The one-dimensional exponential model of Li–H

Four electrons on a continuous line repel by w(r) = exp(−r/3), in atomic units. Fixed nuclei of charges 3 and 1 at x = −1.5 and 1.5 attract each with v(x) = −3 exp(−|x + 1.5|/3) − exp(−|x − 1.5|/3). E is the lowest singlet, and E′ the second singlet. Nuclear repulsion is not included.

Bounds, including those on v, orbital energies and Onsager's cost, are rounded outwards (lower ones down, upper ones up). Gaps and the percentage recovered come from the printed numbers.

Cutting the line at ±21 with Neumann conditions can only lower E, and v ≥ −0.006 outside. With one, two, three or four electrons out there, their repulsion dropped and the rest bounded as below, the energy is at least −5.546 − 0.006 = −5.552, −4.584 − 2 × 0.006 = −4.596, −2.662 − 3 × 0.006 = −2.680 or −4 × 0.006 = −0.024. So a lower bound for |x| < 21 holds on the whole line, up to −5.552.

At the nuclei, v(−1.5) = −3 − exp(−1) = −3.368 and v(1.5) = −3 exp(−1) − 1 = −2.104. Inside the cuts, orbitals 1 to 6 have energies of at least −2.662, −1.950, −1.507, −1.105, −0.775, −0.536. Dropping w gives E ≥ −2 × 2.662 − 2 × 1.950 = −9.224.

Onsager: w is positive definite, so the four electrons with countercharges 2.1 and 1 at −1.5 and 1.5 have energy ≥ 0, self-terms included. In place of their repulsion, v becomes −0.9 exp(−|x + 1.5|/3), at a cost of ½(4 + 2.1² + 1²)w(0) + 2.1w(3) ≤ 5.478. The new levels inside the cuts give E ≥ −2 × 0.589 − 2 × 0.268 − 5.478 = −7.192, recovering 62% of w's effect (about 3.26).

A preliminary trial state gives E ≤ −5.96. Bazley's inequality w ≥ P[P(w + c)⁻¹P]⁻¹P − c holds for any projection P and shift c > 0. If P keeps the orbital products with energy under the cutoff −5.96 + 6c, all others stay at or above −5.96, and a finite matrix gives the bound. Projected singly, the pairs in the orbitals (1,1,2,2), even or odd under exchange, would trade means for harmonic means:
pair | number | ⟨w⟩ | 1/⟨1/(w + 0.02)⟩ − 0.02
(1,1) even | 1 | 0.759 | 0.720
(1,2) odd | 3 | 0.587 − 0.074 ≈ 0.513 | 0.467
(1,2) even | 1 | 0.587 + 0.074 ≈ 0.661 | 0.588
(2,2) even | 1 | 0.598 | 0.487
First order is about −9.224 + 0.759 + 3 × 0.513 + 0.661 + 0.598 ≈ −5.667. The cutoff −5.84 keeps 157 singlets and gives −5.974. The best trial state's main configurations in the first eight orbitals have these uncertified weights.
orbitals | energy | in that matrix's lowest state | in the best trial state
(1,1,2,2) | −2 × 2.662 − 2 × 1.950 = −9.224 | 0.6133 | 0.6108
(1,1,2,4) | −2 × 2.662 − 1.950 − 1.105 = −8.379 | 0.2198 | 0.2208
(1,1,2,3) | −2 × 2.662 − 1.950 − 1.507 = −8.781 | 0.0535 | 0.0530
(1,2,2,3) | −2.662 − 2 × 1.950 − 1.507 = −8.069 | 0.0470 | 0.0477
(1,1,3,3) | −2 × 2.662 − 2 × 1.507 = −8.338 | 0.0217 | 0.0220
(1,1,2,6) | −2 × 2.662 − 1.950 − 0.536 = −7.810 | 0.0113 | 0.0110
(1,1,4,4) | −2 × 2.662 − 2 × 1.105 = −7.534 | 0.0077 | 0.0077
all others | – | 0.0257 | 0.0270

Rayleigh–Ritz with walls at ±21 gives upper bounds, and gaps are relative to w's effect, 3.26.
c | cutoff | Neumann states | lower | upper | gap | time
0.02 | −5.84 | 157 | −5.9737 | −5.9645 | 0.28% | 0.18 s
0.15 | −5.06 | 412 | −5.9697 | −5.9649 | 0.15% | 0.37 s
0.3 | −4.16 | 1096 | −5.9680 | −5.9652 | 0.086% | 1.2 s
So −5.9680 ≤ E ≤ −5.9652. The trial state has ⟨Σw⟩ ≈ 2.90 and largest natural occupations 1.992, 1.909, 0.086, 0.011, with 2.49 and 1.51 electrons nearest to x = −1.5 and 1.5.

The same method encloses the other state.
state | bound without w (inside the cuts) | main orbitals and weight | lower | upper | minus E
second singlet | −8.781 | (1,1,2,3), 29% | −5.7063 | −5.7036 | [0.2589, 0.2644]

Moving the two nuclei gives:
distance | nuclear repulsion | that plus E | E′ − E
2 | 3w(2) = 1.5403 | [−4.7696, −4.7654] | [0.3024, 0.3118]
2.5 | 3w(2.5) = 1.3038 | [−4.8356, −4.8315] | [0.2837, 0.2928]
3 | 3w(3) = 1.10364 | [−4.8644, −4.8615] | [0.2589, 0.2644]
3.5 | 3w(3.5) = 0.9342 | [−4.8725, −4.8686] | [0.2271, 0.2362]
4.5 | 3w(4.5) = 0.6694 | [−4.8578, −4.8529] | [0.1766, 0.1869]
So along this path the total has a local minimum between 3 and 4.5.